A rotating quantum dot: 5 electrons (4 up, 1 down) with angular momentum 10 at coupling 1/2

In the 2D continuum and in oscillator units, 5 electrons (4 up, 1 down) have H = Σ (pᵢ² + rᵢ²)/2 + Σ 1/(2rᵢⱼ), with ten pairs. Bound the lowest energy E with total angular momentum 10.

Final and intermediate bounds are rounded outwards (lower ones down, upper ones up), with their coefficients rounded in the safe direction. Gaps come from the printed bounds.

1. No repulsion. Angular momentum 10 takes at least 10 quanta, so E ≥ 10 + 5 = 15.

2. A tangent. 1/r is convex in r², so 1/r ≥ 3/(2d) − r²/(2d³) for any d > 0, which leaves a solvable oscillator. The sum of rᵢⱼ² is the particle number times the sum of squared distances from the centre of mass, so only the relative modes soften, to a frequency Ω. Here Ω² = 1 − 2.5/d³ and the constant is 7.5/d. The 10 quanta cost 1 each in the centre of mass and Ω < 1 otherwise, so with zero-point motion the oscillators give at least 1 + 14Ω. At and near the optimized d:
d = 2.5: Ω = √(1 − 2.5/2.5³) ≥ 0.9165 and E ≥ 1 + 14·0.9165 + 7.5/2.5 = 16.831
d = 2.7: Ω = √(1 − 2.5/2.7³) ≥ 0.9343 and E ≥ 1 + 14·0.9343 + 7.5/2.7 ≥ 16.857
d = 3.4: Ω = √(1 − 2.5/3.4³) ≥ 0.9676 and E ≥ 1 + 14·0.9676 + 7.5/3.4 ≥ 16.752

3. The hyperradius. With ρ² = Σ rᵢⱼ²/5, convexity bounds the repulsion by g/ρ, where g = (1/2)·10^(3/2)/√5 ≥ 7.0710. States with exactly 10 quanta have densities ρʲexp(−ρ²) with j ≤ 27, so ⟨ρ⟩ ≤ Γ(29/2)/Γ(14) ≤ 3.7085, and the others lie at least 2 higher. By Bazley's projection, E ≥ 15 + min(7.0710/3.7085, 2) ≥ 16.906.

4. A determinant. Fill the unit oscillator's orbitals, labelled by right and left circular quanta: (1,0) (2,0) (3,0) (4,0) for spin up; (0,0) for spin down. The pair distribution follows from the form factors ⟨a|e^(ik·r)|b⟩, quoted without e^(−x/2), where x = k²/2. Each mode contributes the Laguerre polynomial Lₙ(y) on the diagonal, and the squared modulus (m!/n!)y^(n−m)[Lₘ^(n−m)(y)]² between m < n quanta, with y = x/2. The squared form factors between different orbitals are x − x²/2 + x³/16 for (1,0)(2,0); 3x²/8 − x³/8 + x⁴/96 for (1,0)(3,0); x³/12 − x⁴/48 + x⁵/768 for (1,0)(4,0); 3x/2 − 3x²/2 + x³/2 − x⁴/16 + x⁵/384 for (2,0)(3,0); 3x²/4 − x³/2 + 11x⁴/96 − x⁵/96 + x⁶/3072 for (2,0)(4,0); 2x − 3x² + 13x³/8 − 19x⁴/48 + 3x⁵/64 − x⁶/384 + x⁷/18432 for (3,0)(4,0).
The diagonal form factors sum to 5 − 5x + 5x²/4 − 5x³/48 + x⁴/384, whose square is 25 − 50x + 75x²/2 − 325x³/24 + 505x⁴/192 − 55x⁵/192 + 5x⁶/288 − 5x⁷/9216 + x⁸/147456.
Exchange removes the sum of all squared moduli, 4 − x + 9x²/4 − 31x³/24 + 79x⁴/192 − 9x⁵/128 + 31x⁶/4608 − x⁷/3072 + x⁸/147456 (spin up) and 1 (spin down).
Halving the rest, Σ⟨e^(ik·rᵢⱼ)⟩ = (10 − 49x/2 + 141x²/8 − 49x³/8 + 71x⁴/64 − 83x⁵/768 + 49x⁶/9216 − x⁷/9216)e^(−x). By Fourier transformation, xʲe^(−x) adds to ⟨rˢ⟩ the Gaussian's value times (−s/2)(1 − s/2)…(j − 1 − s/2).
In Σ⟨1/rᵢⱼ⟩ the powers of x count as 1, 1/2, 3/4, 15/8, … times √(π/2), which gives (10 − 49/4 + 423/32 − 735/64 + 7455/1024 − 26145/8192 + 56595/65536 − 15015/131072)·√(π/2) ≤ 5.4170.
Its centre of mass isn't in the ground state, so the determinant is kept whole, with the oscillator energy 15, half of it kinetic.

5. The upper bound. Stretching that state by t gives ⟨H⟩ ≤ 15/(2t²) + 15t²/2 + 2.7085/t. At t = 1.04, E ≤ 17.651.

Result: 16.906 ≤ E ≤ 17.651. Relative to the trial energy's rise above step 1, 2.651, the gaps are 30.0% (tangent) and 28.1% (hyperradius).

The single tangent and the same determinant at other couplings, with gaps relative to the upper bound's rise above 15:
Coupling 0.1: 15.3765 ≤ 1 + 14·√(1 − 0.5/2.7³) + 1.5/2.7 ≤ E ≤ (15/2)(1.01² + 1/1.01²) + 0.5417/1.01 ≤ 15.5394, a gap of 30.2%
Coupling 0.3: 16.1226 ≤ 1 + 14·√(1 − 1.5/2.7³) + 4.5/2.7 ≤ E ≤ (15/2)(1.03² + 1/1.03²) + 1.6251/1.03 ≤ 16.6040, a gap of 30.0%
Coupling 0.75: 17.7661 ≤ 1 + 14·√(1 − 3.75/2.8³) + 11.25/2.8 ≤ E ≤ (15/2)(1.07² + 1/1.07²) + 4.06275/1.07 ≤ 18.9346, a gap of 29.7%
Coupling 1.25: 19.540 ≤ 1 + 14·√(1 − 6.25/2.86³) + 18.75/2.86 ≤ E ≤ (15/2)(1.1² + 1/1.1²) + 6.77125/1.1 ≤ 21.430, a gap of 29.4%
Coupling 2.5: 23.766 ≤ 1 + 14·√(1 − 12.5/3.06³) + 37.5/3.06 ≤ E ≤ (15/2)(1.2² + 1/1.2²) + 13.5425/1.2 ≤ 27.294, a gap of 28.7%

Second case. 5 electrons (3 up, 2 down) have H = Σ (pᵢ² + rᵢ²)/2 + Σ 1/(2rᵢⱼ), with ten pairs.

1. No repulsion. As in the last case.

2. A tangent. As in the last case.

3. The hyperradius. As in the last case.

4. A determinant. Fill the unit oscillator's orbitals, labelled by right and left circular quanta: (2,0) (3,0) (4,0) for spin up; (0,0) (1,0) for spin down. The squared form factors between different orbitals are 3x/2 − 3x²/2 + x³/2 − x⁴/16 + x⁵/384 for (2,0)(3,0); 3x²/4 − x³/2 + 11x⁴/96 − x⁵/96 + x⁶/3072 for (2,0)(4,0); 2x − 3x² + 13x³/8 − 19x⁴/48 + 3x⁵/64 − x⁶/384 + x⁷/18432 for (3,0)(4,0); x/2 for (0,0)(1,0).
The diagonal form factors sum to 5 − 5x + 5x²/4 − 5x³/48 + x⁴/384, whose square is 25 − 50x + 75x²/2 − 325x³/24 + 505x⁴/192 − 55x⁵/192 + 5x⁶/288 − 5x⁷/9216 + x⁸/147456.
Exchange removes the sum of all squared moduli, 3 − 2x + 9x²/4 − 4x³/3 + 83x⁴/192 − 7x⁵/96 + 31x⁶/4608 − x⁷/3072 + x⁸/147456 (spin up) and 2 + x²/4 (spin down).
Halving the rest, Σ⟨e^(ik·rᵢⱼ)⟩ = (10 − 24x + 35x²/2 − 293x³/48 + 211x⁴/192 − 41x⁵/384 + 49x⁶/9216 − x⁷/9216)e^(−x).
In Σ⟨1/rᵢⱼ⟩ the powers of x count as 1, 1/2, 3/4, 15/8, … times √(π/2), which gives (10 − 12 + 105/8 − 1465/128 + 7385/1024 − 12915/4096 + 56595/65536 − 15015/131072)·√(π/2) ≤ 5.6243.
Its centre of mass isn't in the ground state, so the determinant is kept whole, with the oscillator energy 15, half of it kinetic.

5. The upper bound. Stretching that state by t gives ⟨H⟩ ≤ 15/(2t²) + 15t²/2 + 2.8122/t. At t = 1.05, E ≤ 17.750.

Result: 16.906 ≤ E ≤ 17.750. Relative to the trial energy's rise above step 1, 2.75, the gaps are 32.5% (tangent) and 30.7% (hyperradius).

The single tangent and the same determinant at other couplings, with gaps relative to the upper bound's rise above 15:
Coupling 0.1: 15.3765 ≤ 1 + 14·√(1 − 0.5/2.7³) + 1.5/2.7 ≤ E ≤ (15/2)(1.01² + 1/1.01²) + 0.56243/1.01 ≤ 15.5599, a gap of 32.8%
Coupling 0.3: 16.1226 ≤ 1 + 14·√(1 − 1.5/2.7³) + 4.5/2.7 ≤ E ≤ (15/2)(1.03² + 1/1.03²) + 1.68729/1.03 ≤ 16.6644, a gap of 32.6%
Coupling 0.75: 17.7661 ≤ 1 + 14·√(1 − 3.75/2.8³) + 11.25/2.8 ≤ E ≤ (15/2)(1.07² + 1/1.07²) + 4.218225/1.07 ≤ 19.0799, a gap of 32.2%
Coupling 1.25: 19.540 ≤ 1 + 14·√(1 − 6.25/2.86³) + 18.75/2.86 ≤ E ≤ (15/2)(1.11² + 1/1.11²) + 7.030375/1.11 ≤ 21.662, a gap of 31.9%
Coupling 2.5: 23.766 ≤ 1 + 14·√(1 − 12.5/3.06³) + 37.5/3.06 ≤ E ≤ (15/2)(1.2² + 1/1.2²) + 14.06075/1.2 ≤ 27.726, a gap of 31.1%

Those upper bounds use this case's own determinant. H doesn't involve spin, so every level of the more polarized first case also occurs here, and its upper bounds carry over. At coupling 1/2 that improves 17.750 to E ≤ 17.651.